Free energy of a sixteen-vertex model on the square lattice

Each edge of the infinite square lattice is empty (0) or carries a bond (1). A vertex has Boltzmann weight 1 with no bond or four bonds; 3 with one bond or two bonds at a right angle; and is otherwise forbidden. Bound κ = lim Z^(1/N), where Z sums these weights on a rectangle of N vertices, with the outgoing edges free. The free energy per vertex is −kT ln κ.

Bounds are rounded outwards (lower ones down, upper ones up), and the gaps between them come from the printed numbers.

Let λₙ and μₙ be the growth factors of Z per row on an open strip and on a cylinder, with rows of n vertices. Building Z column by column instead uses a matrix S that is symmetric, because the weights are mirror symmetric. Rayleigh's principle for S, with half of a strip as trial vector, gives κ^(n−m) ≥ λₙ/λₘ for even m < n, and tr Sⁿ gives κⁿ ≤ μₙ for even n (Calkin–Wilf).

Each growth factor is the top eigenvalue of a transfer matrix T, in which a row stands for the n edges that lead to the next. Rows equivalent under spatial symmetry form one class. Entry (i, j) sums the weights of all rows of class j that can follow one of class i. Rows that are forbidden, or that nothing can follow, are left out.

With no vertices a row is one free edge, so λ₀ = 2.
Strip of 1, on 0, 1: T = [7 9; 9 1], so λ₁ = 4 + 3√10 ≈ 13.487.
Strip of 2, on 00, 01, 11: T = [25 66 45; 33 48 3; 45 6 1] has the characteristic factor x² − 116x + 1924, so λ₂ = 58 + 12√10 ≈ 95.947.
Cylinder of 2, joined both ways round, on 00, 01, 11: T = [19 42 27; 21 27 0; 27 0 1] has the characteristic factor x³ − 47x² − 1052x + 20052, so μ₂ ≈ 59.063.
Strip of 3, on 000, 001, 010, 011, 101, 111: T = [88 228 120 324 144 216; 114 156 162 228 18 18; 120 324 9 18 216 9; 162 228 9 12 18 3; 144 36 216 36 0 0; 216 36 9 6 0 1] maps (29, 21, 21, 15, 15, 11) to (19256, 13872, 14082, 10158, 10008, 7310), so 13872/21 ≤ λ₃ ≤ 10158/15. Numerically, λ₃ ≈ 666.27.
Cylinder of 3, on 000, 001, 011, 111: T = [28 144 216 108; 48 153 126 9; 72 126 18 0; 108 27 0 1] maps (24, 19, 14, 10) to (7512, 5913, 4374, 3115), so 5913/19 ≤ μ₃ ≤ 7512/24. Numerically, μ₃ ≈ 311.97.
Strip of 4, on 0000, 0001, 0010, 0011, 0101, 0110, 0111, 1001, 1011, 1111: T = [313 822 834 1134 1062 585 1566 549 1458 1053; 411 588 1098 768 792 783 1116 45 126 81; 417 1098 621 819 837 36 90 729 1107 54; 567 768 819 1065 117 36 66 45 99 18; 531 792 837 117 1053 54 54 81 81 0; 585 1566 72 72 108 9 18 1053 108 9; 783 1116 90 66 54 9 12 81 18 3; 549 90 1458 90 162 1053 162 9 18 9; 729 126 1107 99 81 54 18 9 9 0; 1053 162 108 36 0 9 6 9 0 1] maps (29, 21, 21, 15, 15, 15, 11, 15, 11, 8) to (135491, 97455, 98106, 70674, 70668, 71451, 51537, 70191, 50976, 37091), so 50976/11 ≤ λ₄ ≤ 71451/15. Numerically, λ₄ ≈ 4677.0.
Cylinder of 4, on 0000, 0001, 0011, 0101, 0111, 1111: T = [199 948 1260 558 1620 567; 237 918 828 432 630 27; 315 828 594 54 72 9; 279 864 108 567 54 0; 405 630 72 27 18 0; 567 108 36 0 0 1] maps (30, 21, 15, 15, 11, 8) to (75504, 52434, 37422, 37233, 27063, 19826), so 27063/11 ≤ μ₄ ≤ 75504/30. Numerically, μ₄ ≈ 2494.9.

Each eigenvalue lies between a Rayleigh quotient and the largest ratio (Tv)ᵢ/vᵢ of a positive vector (Collatz–Wielandt), and what follows uses those enclosures unrounded, or the exact values. The table skips some odd n, takes the best m, and gives the least gap so far in ln κ over the estimated entropy, Δ ≈ 0.933 per vertex.
n | m | κ ≥ | κ ≤ | gap/Δ | time
1 | 0 | 6.7434 | – | – | <0.01 s
2 | 0 | 6.9263 | 7.6853 | 11% | <0.01 s
3 | 2 | 6.9440 | – | 11% | <0.01 s
4 | 2 | 6.9818 | 7.0675 | 1.3% | <0.01 s
5 | 4 | 6.9856 | – | 1.2% | <0.01 s
6 | 4 | 6.9932 | 7.0059 | 0.19% | <0.01 s
8 | 6 | 6.9955 | 6.9977 | 0.034% | <0.01 s
10 | 8 | 6.99604 | 6.99641 | 0.0057% | 0.01 s
12 | 10 | 6.996141 | 6.996206 | 0.0010% | 0.05 s
14 | 12 | 6.996160 | 6.996173 | 0.00020% | 0.2 s
16 | 14 | 6.9961645 | 6.9961668 | 3.5×10⁻⁵% | 0.8 s

Parity matters here: λ₂/λ₁ = 7.114 exceeds κ and μ₃^(1/3) = 6.782 is below κ.

Altogether 1.94536207 ≤ ln κ ≤ 1.94536240. With all weights raised to the powers 1 ∓ 0.002, μ₁₆ gives κ ≤ 6.9820156 and κ ≤ 7.0103492. As ln κ is convex in that power, chords to κ ≥ 6.9961645 bound its slope, the mean log weight per vertex: 1.01221 ≤ ⟨ln w⟩ ≤ 1.01273. So the entropy has 0.93263 ≤ ln κ − ⟨ln w⟩ ≤ 0.93316.